A one-dimensional complex A₂BC with contact forces

The real line holds two bosons A of mass 1 and charge −1, one particle B of mass 3 and charge 1 and one particle C of mass 2 and charge 3. H = Σpᵢ²/2mᵢ + Σgᵢⱼδ(xᵢ − xⱼ) over six pairs (ħ = 1), with the charges' products g(AA) = 1, g(AB) = −1, g(AC) = −3 and g(BC) = 3. Is A₂BC stable, and where is the bottom E of its spectrum?

Decimal bounds are rounded outwards (lower ones down, upper ones up). Percentages come from the printed bounds.

A pair of reduced mass μ has the cusp exp(−κ|x|), with κ = −μg: κ(AA) = −1 × 1/2 = −1/2, κ(AB) = 1 × 3/4 = 3/4, κ(AC) = 3 × 2/3 = 2 and κ(BC) = −3 × 6/5 = −18/5. So AB is bound at −½ × 3/4 × 1 = −3/8 and AC is bound at −½ × 2 × 3 = −3.

Hall–Post: the internal kinetic energy is the sum of the pairs' relative ones with weights (mᵢ + mⱼ)/7, and each weight divides that pair's energy. Dropping the AA and BC repulsion leaves E ≥ −2 × (3/8)/(4/7) − 2 × 3/(3/7) = −245/16 = −15.3125.

Barta: E is at least the least Hψ/ψ of any positive ψ. The product ψ of the six cusps cancels every δ, and decays in each gap at the rate a = Σκ of the pairs spanning it. With vᵢ = −∂ᵢ ln ψ/mᵢ, the six orderings up to reflection have
ordering | a | v | Hψ/ψ = −Σ½mv²
AABC | 9/4, 11/2, 2/5 | −9/4, −13/4, 17/10, 1/5 | −81/32 − 169/32 − 867/200 − 1/25 = −195/16
AACB | 9/4, 11/2, −21/10 | −9/4, −13/4, 19/5, −7/10 | −81/32 − 169/32 − 361/25 − 147/200 = −1839/80
ABAC | 9/4, −27/20, 2/5 | −9/4, 6/5, −7/4, 1/5 | −81/32 − 54/25 − 49/32 − 1/25 = −501/80
ABCA | 9/4, −27/20, 9/4 | −9/4, 6/5, −9/5, 9/4 | −81/32 − 54/25 − 81/25 − 81/32 = −837/80
ACAB | 9/4, −27/20, −21/10 | −9/4, 9/5, 3/4, −7/10 | −81/32 − 81/25 − 9/32 − 147/200 = −543/80
BAAC | −21/10, −27/20, 2/5 | 7/10, −3/4, −7/4, 1/5 | −147/200 − 9/32 − 49/32 − 1/25 = −207/80
The least value, in AACB, proves E ≥ −1839/80 = −22.9875. The rate between B and A₂C is −21/10, so ψ is not normalizable and is no trial state.

The v need not be a gradient. Squaring ∂ᵢ + mᵢvᵢ proves E ≥ −max Σ½mv² whenever the separation speeds of two neighbours, before and after their exchange, add up to at least −2g: −2 for AA, 2 for AB, 6 for AC and −6 for BC. The optimum rounds to this, with v reversed and negated in mirror images.
ordering | v | Σ½mv²
AABC | −1.37, −2.37, 1.24, 0 | 6.0533
AACB | −1.2, −2.2, 1.7, 0 | 6.03
ABAC | −2.09, 0.1, −1.51, 1.64 | 6.0287
ABCA | −2.24, 0.74, −0.95, 1.9 | 6.0377
ACAB | −2.76, −0.45, 1.65, 0.67 | 6.0459
BAAC | −0.52, −0.71, −1.71, 1.98 | 6.0401
In AACB, for instance, AA has 2 × (−1) = −2, AC has 3.9 + 2.1 = 6 with ACAB and CB has −1.7 − 1.24 = −2.94 with AABC. Hence E ≥ −6.0533.

For an upper bound, let the rate in a gap depend freely on the two groups that it separates: a = 1.8 for A–ABC, 0.01 for B–A₂C, 3.7 for C–A₂B, 3.7 for A₂–BC and 1.8 for AB–AC.
ordering | probability, rounded to sum to 1 | v | Σ½mv² | contacts Σga
AABC | 0.0006 | −1.8, −1.9, 0, 1.85 | 6.848 | 1.8 − 3.7 + 11.1 = 9.2
AACB | 0.2454 | −1.8, −1.9, 1.845, 1/300 | 6.829 | 1.8 − 11.1 + 0.03 = −9.27
ABAC | 0.0014 | −1.8, 0, −1.9, 1.85 | 6.848 | −1.8 − 1.8 − 11.1 = −14.7
ABCA | 0.0028 | −1.8, 0, 0, 1.8 | 3.240 | −1.8 + 5.4 − 5.4 = −1.8
ACAB | 0.5044 | −1.8, 0, 1.79, 1/300 | 3.222 | −5.4 − 5.4 − 0.01 = −10.81
BAAC | 0.2454 | −1/300, −1.79, −1.9, 1.85 | 6.830 | −0.01 + 1.8 − 11.1 = −9.31
The unrounded entries give E ≤ −5.0310, and sums of 3, 8 and 24 such functions, with identical particles told apart and then symmetrized, give −5.0889, −5.1181 and −5.1378 (1.5 s).

Against E ≤ −5.1378, relative gaps are 198% for Hall–Post, 347% for Barta and 18% for the unrounded v, whose bound is −6.0379 (20 ms). Dropping the AA repulsion lowers that to −6.930. Dropping the BC repulsion lowers that to −6.860.

The same bound on the fragments gives thresholds of at least −5.3373 for B + A₂C, −27/8 for AB + AC, at least −3.3240 for A + ABC, at least −0.5770 for C + A₂B and 0 for A₂ + BC. The upper bound is not below the value for B + A₂C, so stability is left open.